Rotating before bounding: eight Pauli strings on five qubits

Each site has a spin ½ with Pauli matrices X, Y, Z, and a string is a product of these. Enclose the lowest eigenvalue E₀ of
  (a) H = Y₃ + Z₁Z₂ − X₁Z₄ + X₃Z₄ − Y₁X₂Z₃ − X₁X₂Y₄ − Y₁Y₃X₅ + Z₂Z₃Y₅
  (b) H = 3Y₃ − 3Z₁Z₂ + 3X₁Z₄ − 4X₃Z₄ − 4Y₁X₂Z₃ − 4X₁X₂Y₄ + 4Y₁Y₃X₅ − 2Z₂Z₃Y₅

Bounds, including intermediate ones, are rounded outwards (lower ones down, upper ones up). Percentages come from the rounded numbers as printed.

(a) A sum Σ aP of mutually anticommuting strings squares to Σ a², so it is at least −√(Σ a²). Splitting the terms into such groups,
  −Y₁X₂Z₃ + Y₃ + X₃Z₄ + Z₂Z₃Y₅ ≥ −√(1 + 1 + 1 + 1) = −2
  −X₁Z₄ − X₁X₂Y₄ − Y₁Y₃X₅ ≥ −√(1 + 1 + 1) = −√3
  Z₁Z₂ ≥ −1
and E₀ ≥ −3 − √3 ≥ −4.7321.

A unitary U = exp(iθG/2) keeps the spectrum but changes this bound, so G and θ can be chosen to improve it. A string P that anticommutes with G becomes U†PU = cP + i·sPG, where c = cos θ and s = sin θ. G = Z₂X₃Y₅ with c = 0.6, s = −0.8 sends
  Y₃ → 0.6Y₃ − 0.8Z₂Z₃Y₅, −X₁X₂Y₄ → −0.6X₁X₂Y₄ + 0.8X₁Y₂X₃Y₄Y₅, Z₂Z₃Y₅ → 0.6Z₂Z₃Y₅ + 0.8Y₃
and gives H′ = 1.4Y₃ − 0.2Z₂Z₃Y₅ + Z₁Z₂ − X₁Z₄ + X₃Z₄ − Y₁X₂Z₃ − 0.6X₁X₂Y₄ + 0.8X₁Y₂X₃Y₄Y₅ − Y₁Y₃X₅.
G = Z₃Z₄ with c = 0.6, s = −0.8 sends
  1.4Y₃ → 0.84Y₃ + 1.12X₃Z₄, X₃Z₄ → 0.6X₃Z₄ − 0.8Y₃, −0.6X₁X₂Y₄ → −0.36X₁X₂Y₄ − 0.48X₁X₂Z₃X₄, −Y₁Y₃X₅ → −0.6Y₁Y₃X₅ − 0.8Y₁X₃Z₄X₅
and gives H″ = 0.04Y₃ + 1.72X₃Z₄ − 0.2Z₂Z₃Y₅ + Z₁Z₂ − X₁Z₄ − Y₁X₂Z₃ − 0.36X₁X₂Y₄ − 0.48X₁X₂Z₃X₄ + 0.8X₁Y₂X₃Y₄Y₅ − 0.6Y₁Y₃X₅ − 0.8Y₁X₃Z₄X₅.

Grouping again,
  Z₁Z₂ − X₁Z₄ − 0.8Y₁X₃Z₄X₅ ≥ −1.625
  −Y₁X₂Z₃ + 1.72X₃Z₄ − 0.36X₁X₂Y₄ − 0.6Y₁Y₃X₅ + 0.8X₁Y₂X₃Y₄Y₅ ≥ −2.256
  0.04Y₃ − 0.48X₁X₂Z₃X₄ − 0.2Z₂Z₃Y₅ ≥ −0.522
so E₀ ≥ −4.403.

For an upper bound, use the original H and start from the uniform mixture with Z₁Z₂ = Y₃ = −1, X₁X₂Y₄ = 1. Apply U in turn for
  G = X₂X₄, c₁ = 15/17, s₁ = −8/17
  G = Z₂X₃Y₅, c₂ = 15/17, s₂ = −8/17
  G = X₁Z₂Y₃X₅, c₃ = 15/17, s₃ = −8/17
  G = Z₃Z₄, c₄ = 12/13, s₄ = 5/13
Only products of the fixed strings have nonzero means in the starting state, so ⟨Y₃⟩ = −c₂c₄ = −180/221, ⟨Z₁Z₂⟩ = −c₁c₃ = −225/289, ⟨X₁Z₄⟩ = −s₁ = 8/17, ⟨X₃Z₄⟩ = −c₂s₄ = −75/221, ⟨Y₁X₂Z₃⟩ = 0, ⟨X₁X₂Y₄⟩ = c₁c₂c₃c₄ = 40500/63869, ⟨Y₁Y₃X₅⟩ = −c₁s₃c₄ = 1440/3757, ⟨Z₂Z₃Y₅⟩ = s₂ = −8/17. This gives ⟨H⟩ = −180/221 − 225/289 − 8/17 − 75/221 − 40500/63869 − 1440/3757 − 8/17 ≤ −3.8909.

Hence −4.403 ≤ E₀ ≤ −3.8909, a gap of 13% of the trial energy's depth below the spectrum's mean (at 0). Numerically (uncertified) E₀ ≈ −4.0940, so the lower bound has 60% of the slack.

(b) Grouping the terms,
  −3Z₁Z₂ + 3X₁Z₄ ≥ −√(9 + 9) = −3√2
  −4Y₁X₂Z₃ − 4X₃Z₄ − 4X₁X₂Y₄ + 4Y₁Y₃X₅ ≥ −√(16 + 16 + 16 + 16) = −8
  3Y₃ − 2Z₂Z₃Y₅ ≥ −√(9 + 4) = −√13
and E₀ ≥ −8 − 3√2 − √13 ≥ −15.8482.

G = Y₁X₂Y₃Z₄ with c = 0.6, s = 0.8 sends
  3X₁Z₄ → 1.8X₁Z₄ − 2.4Z₁X₂Y₃, −4X₃Z₄ → −2.4X₃Z₄ + 3.2Y₁X₂Z₃, −4Y₁X₂Z₃ → −2.4Y₁X₂Z₃ − 3.2X₃Z₄
and gives H′ = 3Y₃ − 3Z₁Z₂ + 1.8X₁Z₄ − 2.4Z₁X₂Y₃ − 5.6X₃Z₄ + 0.8Y₁X₂Z₃ − 4X₁X₂Y₄ + 4Y₁Y₃X₅ − 2Z₂Z₃Y₅.
G = Z₃Z₄ with c = 0.96, s = 0.28 sends
  3Y₃ → 2.88Y₃ − 0.84X₃Z₄, −2.4Z₁X₂Y₃ → −2.304Z₁X₂Y₃ + 0.672Z₁X₂X₃Z₄, −5.6X₃Z₄ → −5.376X₃Z₄ − 1.568Y₃, −4X₁X₂Y₄ → −3.84X₁X₂Y₄ + 1.12X₁X₂Z₃X₄, 4Y₁Y₃X₅ → 3.84Y₁Y₃X₅ − 1.12Y₁X₃Z₄X₅
and gives H″ = 1.312Y₃ − 6.216X₃Z₄ − 3Z₁Z₂ + 1.8X₁Z₄ − 2.304Z₁X₂Y₃ + 0.672Z₁X₂X₃Z₄ + 0.8Y₁X₂Z₃ − 3.84X₁X₂Y₄ + 1.12X₁X₂Z₃X₄ + 3.84Y₁Y₃X₅ − 1.12Y₁X₃Z₄X₅ − 2Z₂Z₃Y₅.

Grouping again,
  −3Z₁Z₂ + 1.8X₁Z₄ + 0.672Z₁X₂X₃Z₄ − 1.12Y₁X₃Z₄X₅ ≥ −3.735
  0.8Y₁X₂Z₃ + 1.312Y₃ + 1.12X₁X₂Z₃X₄ − 2Z₂Z₃Y₅ ≥ −2.76
  −2.304Z₁X₂Y₃ − 6.216X₃Z₄ − 3.84X₁X₂Y₄ + 3.84Y₁Y₃X₅ ≥ −8.57
so E₀ ≥ −15.065.

For an upper bound, use the original H and start from the uniform mixture with Z₁Z₂ = X₁X₂Y₄ = 1, Y₃ = −1. Apply U in turn for
  G = Z₃Z₄, c₁ = 15/17, s₁ = −8/17
  G = Z₁Z₃Y₄, c₂ = 15/17, s₂ = −8/17
  G = X₁Z₂Y₃X₅, c₃ = 12/13, s₃ = −5/13
  G = Y₁Z₂Z₄, c₄ = 12/13, s₄ = 5/13
Then ⟨Y₃⟩ = −c₁c₂ = −225/289, ⟨Z₁Z₂⟩ = c₃c₄ = 144/169, ⟨X₁Z₄⟩ = −c₃s₄ = −60/169, ⟨X₃Z₄⟩ = −s₁c₃ = 96/221, ⟨Y₁X₂Z₃⟩ = −c₁s₂c₃c₄ = 17280/48841, ⟨X₁X₂Y₄⟩ = c₁c₂c₃c₄ = 32400/48841, ⟨Y₁Y₃X₅⟩ = s₃ = −5/13, ⟨Z₂Z₃Y₅⟩ = 0. This gives ⟨H⟩ = 3·(−225/289) − 3·(144/169) + 3·(−60/169) − 4·(96/221) − 4·(17280/48841) − 4·(32400/48841) + 4·(−5/13) ≤ −13.3016.

Hence −15.065 ≤ E₀ ≤ −13.3016, a gap of 13% of the trial energy's depth below the spectrum's mean (at 0). Numerically E₀ ≈ −13.7005, so the lower bound has 77% of the slack.